A Peierls distortion of the attractive Hubbard model on the distorted diamond chain at n = 1/3

Spin-½ electrons move on an infinite one-dimensional lattice with sites A, B, C, D, E and F in each cell. Each cell's bonds, with the far end's cell offset in brackets, are of two types:
  α (strong sides): A–B, C–D, D–E, F–A(1), with t = 1
  β (weak sides): A–C, B–D, D–F, E–A(1), with t = 0.7
Coordination numbers are 4 for A and D, and 2 for B, C, E and F.

  H = −Σ_bonds t T_ij + Σ_sites U d_i,

with T_ij = Σ_σ (c†_iσ c_jσ + h.c.), n_i = n_i↑ + n_i↓ and d_i = n_i↑ n_i↓. Here U = −4. There are n = 1/3 electrons per site, or 2 per cell, and e is the ground-state energy per site. A static distortion multiplies t by 1 + u on A–C and E–A(1), and by 1 − u on B–D and D–F, at an elastic cost Ku² per site, with |u| ≤ 1. For which K does the minimum of Φ = e(u) + Ku² provably lie at u ≠ 0, and where?

Bounds on e, Φ and |u| are rounded outwards (lower ones down, upper ones up), and the limits on K down; a tiny safety margin can shift even round values. Gaps come from the printed numbers.

Lower bounds come from Anderson's argument. In a symmetry-averaged state equivalent terms have equal means, so one cell of H − μ Σ n_i has the same mean as any cluster operator h with the same total coefficient for each type of term. That mean is at least the lowest level of h over all particle numbers. The equivalent sites are A ~ D and B ~ C ~ E ~ F. At u ≠ 0 only the symmetries that keep the distortion count, so some types split. The coefficients are optimized on the sites A0 B0 C0 D0, and then on A0 B0 C0 D0 E0 F0 A1, in 0.4 s a point. Sites are named by position, so B1 is site B of cell 1. Upper bounds are from matrix-product states of bond dimension up to 56. The gap between the two is given relative to the energy 0.316 that the undistorted trial state gains over uncorrelated sites, filled at random so as to minimize just the on-site terms. At u = 0 these have energy −0.667.

At u = 0, with sites numbered from 1 as listed, the coefficients on four sites, at μ = −3.24, round to
  h = −4(T_12 + T_34)/2 − 2.8(T_13 + T_24)/2 − 8(d_1 + d_4)/2 − 16(d_2 + d_3)/2 + 6.48(n_1 + n_4)/2 + 12.96(n_2 + n_3)/2.
With 0, 1, 2, … electrons the lowest levels are about 0.000, 1.09, −0.003, 2.11, 1.82, 6.62, 7.51, 12.60, 14.88. The proved minimum gives e ≥ [−0.0026 − 3.24 × 2]/6 ≥ −1.081.

At u = 0.5, the coefficients on four sites, at μ = −3.37, round to
  h = −2 T_12 − 2 T_34 − 2.1 T_13 − 0.7 T_24 − 4 d_1 − 8 d_2 − 8 d_3 − 4 d_4 + 3.37 n_1 + 6.74 n_2 + 6.74 n_3 + 3.37 n_4.
The levels are about 0.000, 1.15, −0.004, 2.32, 2.14, 7.24, 8.27, 13.85, 16.44. The proved minimum gives e ≥ [−0.0039 − 3.37 × 2]/6 ≥ −1.124.

The table's other lower bounds, including all those on 7 sites, come from separate certificates that are not shown. Unless stated otherwise, what follows uses the better lower bound in each row.
u | lower bound, 4 sites | lower bound, 7 sites | upper bound | gap
0 | −1.081 | −1.009 | −0.983 | 8.2%
0.1 | −1.083 | −1.038 | – | –
0.2 | −1.089 | −1.049 | −0.998 | 16%
0.3 | −1.098 | −1.062 | −1.011 | 16%
0.4 | −1.110 | −1.078 | −1.027 | 16%
0.5 | −1.124 | −1.095 | −1.044 | 16%
0.6 | −1.141 | −1.115 | −1.062 | 17%
0.8 | −1.180 | −1.157 | −1.103 | 17%
1 | −1.224 | −1.204 | – | –

The lattice distorts if some trial state has Φ below the lower bound at u = 0:
  u = 0.2: −0.998 is too high
  u = 0.3: (−1.009 + 1.011)/0.3² proves it for K < 0.022
  u = 0.4: (−1.009 + 1.027)/0.4² proves it for K < 0.112
  u = 0.5: (−1.009 + 1.044)/0.5² proves it for K < 0.140
  u = 0.6: (−1.009 + 1.062)/0.6² proves it for K < 0.147
  u = 0.8: (−1.009 + 1.103)/0.8² proves it for K < 0.146
So u ≠ 0 for every K < 0.147. The bound from four sites would reach K < 0.034. If the trial energy at u = 0 were exact, the limit would be 0.375.

A symmetry reverses u, and e is concave in u since H is linear in it. So between grid points e lies above the chords of the lower bounds. At K = 0.12 the best trial state has Φ ≤ −1.103 + 0.12 × 0.8² ≤ −1.026.
range of u | slope of the chord | Φ is at least | verdict
0 to 0.1 | −0.29 | −1.037 | possible
0.1 to 0.2 | −0.11 | −1.045 | possible
0.2 to 0.3 | −0.13 | −1.052 | possible
0.3 to 0.4 | −0.16 | −1.059 | possible
0.4 to 0.5 | −0.17 | −1.065 | possible
0.5 to 0.6 | −0.2 | −1.072 | possible
0.6 to 0.8 | −0.21 | −1.081 | possible
0.8 to 1 | −0.235 | −1.085 | possible
Solving for the crossings, and rounding outwards, leaves 0.06 ≤ |u| ≤ 1.

At K = 0.081, u = 0.8 gives Φ ≤ −1.051, which leaves 0.25 ≤ |u| ≤ 1. At K = 0.2, u = 0.4 gives Φ ≤ −0.995, which leaves every u. At K = 0.7, u = 0 gives Φ ≤ −0.983, which leaves |u| ≤ 0.36.